Bose–Hubbard model on the kagome bilayer at filling 3

Each site of the infinite kagome bilayer (one layer directly above the other) holds any number of bosons, n = b†b. A site has 4 in-plane bonds and 1 interlayer bond.
H = −Σ_in-plane K_ij − Σ_interlayer K_ij + Σ u_i, with K_ij = b_i†b_j + h.c. and u = 8n(n − 1).
Bound e, the lowest energy per site at mean density ⟨n⟩ = 3.

Bounds and percentage ranges are rounded outwards (lower ends down, upper ends up). Gaps and other percentages come from the printed numbers.

Anderson's bound writes H as a sum of overlapping cluster Hamiltonians h, each at least its lowest level. A chemical potential handles the density: replacing u by v = u − 33n shifts e by −99. Each h conserves N = Σ n, so small N can be diagonalized (levels at or near the minimum are rounded down, to certified floors). For the tail of large N, h is bounded by a sum of one-site floors, since ±K_ij ≤ n_i + n_j.
An in-plane bond has h = −K₁₂ + 0.2(v₁ + v₂). On |3, 3⟩, |4, 2⟩, |5, 1⟩, |6, 0⟩ (symmetrized) it is [−20.4, −2√6, 0, 0; −2√6, −17.2, −√10, 0; 0, −√10, −7.6, −√6; 0, 0, −√6, 8.4]. For N = 0…7 the lowest levels are 0, −7.6, −14.161, −18.943, −22.295, −24.001, −24.1724, −22.734. For whole n the floor is 1.6n² − 9.2n ≥ 2n − 19.2 on each end, so h ≥ 2N − 38.4, which is at least −22.4 from N = 8 on.
An interlayer bond has the same h as an in-plane bond.
So e ≥ 99 + 2 × (−24.1724) + 1/2 × (−24.1724) ≥ 38.569.

For the star of bonds around a site, let h be 0.59u − 21.5n at the centre, plus the mean of 0.33u − 11.4n − 2K over its 4 in-plane neighbours, plus 0.08u − 2.9n − 0.5K for its interlayer neighbour. For N = 0…21 the lowest levels are 0, −21.567, −33.827, −38.486, −42.296, −45.768, −48.98, −51.947, −54.65, −57.061, −59.194, −61.066, −62.683, −64.039, −65.127, −65.95, −66.513, −66.82, −66.8677, −66.654, −66.18, −65.448, and none is below −64.459 from there to N = 25. For whole n the floor is 4.72n² − 28.72n ≥ 2n − 49.68 on the centre, 0.66n² − 4.01n ≥ 2n − 13.55 on each of 4 tips and 0.64n² − 4.04n ≥ 2n − 14.2 on one tip, so h ≥ 2N − 118.08, which is at least −66.08 from N = 26 on. The stars add up to H with u replaced by u − 35.8n, so e ≥ 107.4 − 66.8677 ≥ 40.532.

Trial states bound e from above. The best Gutzwiller product of one-site states that was found has probabilities P(0), P(1), … ≈ <0.001, 0.014, 0.225, 0.530, 0.209, 0.021, 0.001, <0.001, … with |⟨b⟩| = 1.50. From its unrounded amplitudes, on-site energy 52.6582 and hopping −11.2925 give e ≤ 41.366. Products of clusters of 2 sites, holding all the interlayer bonds, give 41.319. Those of 3 sites, holding 1/2 of the in-plane bonds, give 41.258.

In the table, a cluster's bonds first have equal weights within a class, each with its share of its ends. Then each u, n and bond gets its own weight. The chemical potential is optimized for every entry. Sectors up to the listed N (lower for a row's smaller clusters) are certified one by one, on symmetric states, which hold the lowest level by Perron–Frobenius. A star's rim is the bonds among its tips. Gaps from the reweighted bounds to 41.258 are relative to T = 11.3, the size of the hopping energy in the cluster product.
clusters | sites | N ≤ | states in the largest sector | e ≥ (equal) | e ≥ (reweighted) | gap | seconds
bonds | 2, 2 | 24 | 13 | 38.569 | 38.569 | 24% | 0.2
triangles + interlayer bonds | 3, 2 | 13 | 21 | 39.414 | 39.422 | 16% | 0.1
4-rings | 4 | 16 | 249 | 39.706 | 39.706 | 14% | 0.2
stars | 6 | 30 | 20565 | 40.515 | 40.543 | 6.3% | 16
stars with their rims | 6 | 30 | 47328 | 40.406 | 40.543 | 6.3% | 71

Once averaged over the lattice's symmetries, a state has the same ⟨n⟩, ⟨u⟩ and ⟨K⟩ throughout each class, and reweighting exploits that. The optimum of the equally weighted stars with their rims has these uncertified averages:
part | averages | its best share of the class's u or K
α: 1 site of degree 5 | ⟨n⟩ = 3.00, ⟨u⟩ = 52.52 | 0.58
β: 4 sites of degree 2 | ⟨n⟩ = 3.00, ⟨u⟩ = 52.10 | 0.34
γ: 1 site of degree 1 | ⟨n⟩ = 3.00, ⟨u⟩ = 51.74 | 0.08
4 in-plane bonds α–β | ⟨K⟩ = 4.63 | 1.00
1 interlayer bond α–γ | ⟨K⟩ = 4.76 | 1.00
2 in-plane bonds β–β | ⟨K⟩ = 4.89 | <0.01
After reweighting, ⟨u⟩ = 52.29 on sites, ⟨K⟩ = 4.70 on in-plane bonds and ⟨K⟩ = 4.70 on interlayer bonds. Leaving the weights of n, of u or of the bonds unoptimized gives 40.451, 40.440 or 40.423. With all weights free, also making equivalent sites agree on every P(n) up to n = 6 adds nothing visible. At the reweighted optimum (40.543) the 6-site cluster has N = 18, and P(n) ≈ <0.001, 0.012, 0.214, 0.553, 0.204, 0.017, <0.001, … on a site of degree 5, against <0.001, 0.014, 0.224, 0.533, 0.208, 0.020, 0.001, <0.001, … in the cluster product. Thus 40.543 ≤ e ≤ 41.258, and the Gutzwiller bound is too high by 0.95% to 7.3% of T.

With the hopping scaled by s, using reweighted 4-rings:
s | e ≥ | Gutzwiller e ≤ | its largest |⟨b⟩|
1/4 | 47.235 | 47.984 | 0.56
1/2 | 45.260 | 46.472 | 1.30
3/4 | 42.637 | 44.082 | 1.44
5/4 | 36.606 | 38.463 | 1.54
3/2 | 33.398 | 35.433 | 1.57
2 | 26.772 | 29.113 | 1.61
As e is concave in s, the true hopping energy at s = 1 is at least (26.772 − 41.258)/1 = −14.486 and at most (41.258 − 45.26)/0.5 = −8.004.